Three qubits on a chain with XY exchange, and two modes with transverse and quadrature coupling

With Pauli matrices X, Y, Z and untruncated oscillators a and b, in units of a's quantum,
H = 0.25(Z₁ + Z₂ + Z₃) − 0.25(X₁X₂ + Y₁Y₂ + X₂X₃ + Y₂Y₃) + a†a + 0.5b†b + (0.15(X₁ + X₃) − 0.3X₂)(a + a†) + [0.6i(Y₁ + Y₂ + Y₃)b† + h.c.].
Bound the ground energy E from below, by sums of squares and by constraints on the ground state's moments.

Bounds are rounded outwards (lower ones down, upper ones up). Gaps and percentages come from the printed numbers, unless stated otherwise.

H is real and commutes with Z₁Z₂Z₃(−1)^(a†a + b†b) and the relabelling (3 → 1, 1 → 3). A Ritz state with up to 28 quanta gives E ≤ −7.01959, which is S ≈ 6.06 below the uncoupled level at −0.957. Dropping the squares A†A with A = 0.15(X₁ + X₃) − 0.3X₂ + a and 0.5A†A with A = 1.2i(Y₁ + Y₂ + Y₃) + b leaves −2.295 + 0.25(Z₁ + Z₂ + Z₃) − 0.16(X₁X₂ + X₂X₃) − 1.69(Y₁Y₂ + Y₂Y₃) − 0.045X₁X₃ − 1.44Y₁Y₃, so E ≥ −7.1783, a gap of 0.026 S.

Any other squares A†A may be dropped too, if what remains acts on the qubits alone. Letting A combine a, a†, b, b† and qubit operators of the same symmetry gives −7.0303, closing 93% of that gap. Further terms in A, the best pair first, with the runners-up in brackets:
Y₁Y₃b and Y₁Y₃b†: −7.0254, 96% closed (in their place, the pair with Z₁Z₂Z₃b would reach about −7.0264 and that with X₁Z₂X₃b −7.0264).
Y₁Z₂Y₃a and Y₁Z₂Y₃a†: −7.0223, 98% closed (in their place, the pair with Z₂a would reach about −7.0223 and that with Z₂b −7.0224).
(Y₁Y₂b + Y₂Y₃b) and (Y₁Y₂b† + Y₂Y₃b†): −7.0213, 99% closed (in their place, the pair with X₁Z₂X₃b would reach about −7.0220 and that with (X₁X₂Z₃b + Z₁X₂X₃b) −7.0220).

Allowing every A that is linear in the oscillators is the same as minimizing ⟨H⟩ over moments of degree 2 with all ⟨A†A⟩ ≥ 0, and gives −7.02014. An eigenstate also has ⟨[H, O]⟩ = 0, which that optimum violates. Of the most violated cases, these four gain most, with shares from unrounded bounds:
[H, iZ₁Y₂b] = 0.6Z₁ − 0.6iX₁Y₂ + 0.6Z₁Y₂Y₃ + 0.5X₁b + 0.5Z₁X₂b − 0.5iZ₁Y₂b + 0.5Z₁Z₂X₃b + 0.3(Y₁Y₂ab + Y₁Y₂a†b) + 0.6(Z₁Z₂ab + Z₁Z₂a†b) + 1.2i(X₁Y₂b² − X₁Y₂b†b) has the mean 0.040. Imposed alone, it closes 17% of what is left.
[H, iY₁Z₃b] = 0.6Z₃ − 0.6iY₁X₃ + 0.6Y₁Y₂Z₃ + 0.5X₁Z₃b − 0.5iY₁Z₃b − 0.5(Y₁X₂Y₃b − Y₁Y₂X₃b − Z₁X₂Z₃b) + 0.3(Y₁Y₃ab + Y₁Y₃a†b − Z₁Z₃ab − Z₁Z₃a†b) + 1.2i(Y₁X₃b² − Y₁X₃b†b) has the mean 0.039. Imposed alone, it closes 17% of what is left.
[H, iX₁X₂Y₃b] = 0.6X₁X₂ + 0.6i(X₁Z₂Y₃ + Z₁X₂Y₃) − 0.5(X₁Z₂b − X₁Z₃b) + 0.5(X₁X₂X₃b − X₁Y₂Y₃b − Y₁X₂Y₃b) − 0.5iX₁X₂Y₃b − 0.3(X₁X₂Z₃ab + X₁X₂Z₃a†b) − 1.2i(X₁Z₂Y₃b² − X₁Z₂Y₃b†b + Z₁X₂Y₃b² − Z₁X₂Y₃b†b) has the mean −0.039. Imposed alone, it closes 10% of what is left.
[H, iY₁Z₂Z₃b] = 0.6Z₂Z₃ − 0.6i(Y₁X₂Z₃ + Y₁Z₂X₃) + 0.5X₂Z₃b + 0.5X₁Z₂Z₃b − 0.5iY₁Z₂Z₃b − 0.6(Y₁Y₂Z₃ab + Y₁Y₂Z₃a†b) + 0.3(Y₁Z₂Y₃ab + Y₁Z₂Y₃a†b − Z₁Z₂Z₃ab − Z₁Z₂Z₃a†b) + 1.2i(Y₁X₂Z₃b² − Y₁X₂Z₃b†b + Y₁Z₂X₃b² − Y₁Z₂X₃b†b) has the mean 0.038. Imposed alone, it closes 9.9% of what is left.
A ground state has ⟨O†[H, O]⟩ ≥ 0 as well, since O cannot lower its energy. The cases that limit the fourth moments are
O = a²: ⟨0.3(X₁a†²a + X₃a†²a) − 0.6X₂a†²a + 2a†²a²⟩ ≤ 0.
O = ab: ⟨0.6i(Y₁a†b†a + Y₂a†b†a + Y₃a†b†a) + 0.15(X₁a†b†b + X₃a†b†b) − 0.3X₂a†b†b + 1.5a†b†ab⟩ ≤ 0.
O = b²: ⟨1.2i(Y₁b†²b + Y₂b†²b + Y₃b†²b) + b†²b²⟩ ≤ 0.

In the table O runs over the products whose commutator fits the degree, and ⟨Oᵢ†[H, Oⱼ]⟩ is a positive matrix. A row keeps the bound from a subset of its constraints if that came out higher.
constraints | moments | lower bound | gap/S | time
degree 2: squares | 161 | −7.02014 | 9.1e-5 | 70 ms
and [H, O] | 161 | −7.01996 | 6.1e-5 | 50 ms
and O†[H, O] | 161 | −7.01996* | 6.1e-5 | 0.2 s
degree 4: squares alone | 723 | −7.02014 | 9.1e-5 | 3 s
and O†[H, O] for O = a², ab, b² | 723 | −7.01998 | 6.4e-5 | 3 s
and [H, O] | 723 | −7.01995 | 5.9e-5 | 3 s
and O†[H, O] | 723 | −7.01995 | 5.9e-5 | 30 s
*Proved, but the solver was too inaccurate to tell whether these constraints give more.
Squares of degree 4 alone gain nothing, as their quartic terms cannot cancel. The solver's residuals are bounded with the ground state's ‖aᵏψ‖ ≤ 0.6ᵏ and ‖bᵏψ‖ ≤ 3.6ᵏ, which follow from taking those powers for O. Maximizing ⟨H⟩ under the last row's constraints gives E ≤ −7.0144 with no trial state.

With ⟨H⟩ held below the Ritz bound, the sixth row encloses these moments of the equal mixture of ground states:
moment | first row's optimum (uncertified) | proved
⟨Z₁⟩ | −0.056 | [−0.0557, −0.0554]
⟨Z₂⟩ | −0.052 | [−0.0525, −0.0523]
⟨X₁X₂⟩ | 0.028 | [0.0266, 0.0270]
⟨Y₁Y₂⟩ | 0.995 | [0.9944, 0.9946]
⟨X₁a⟩ | −0.014 | [−0.0140, −0.0138]
⟨X₂a⟩ | 0.027 | [0.0277, 0.0279]
⟨iY₁b⟩ | 3.581 | [3.580, 3.583]
⟨iY₂b⟩ | 3.577 | [3.576, 3.578]
⟨a²⟩ | 0.012 | [0.0124, 0.0126]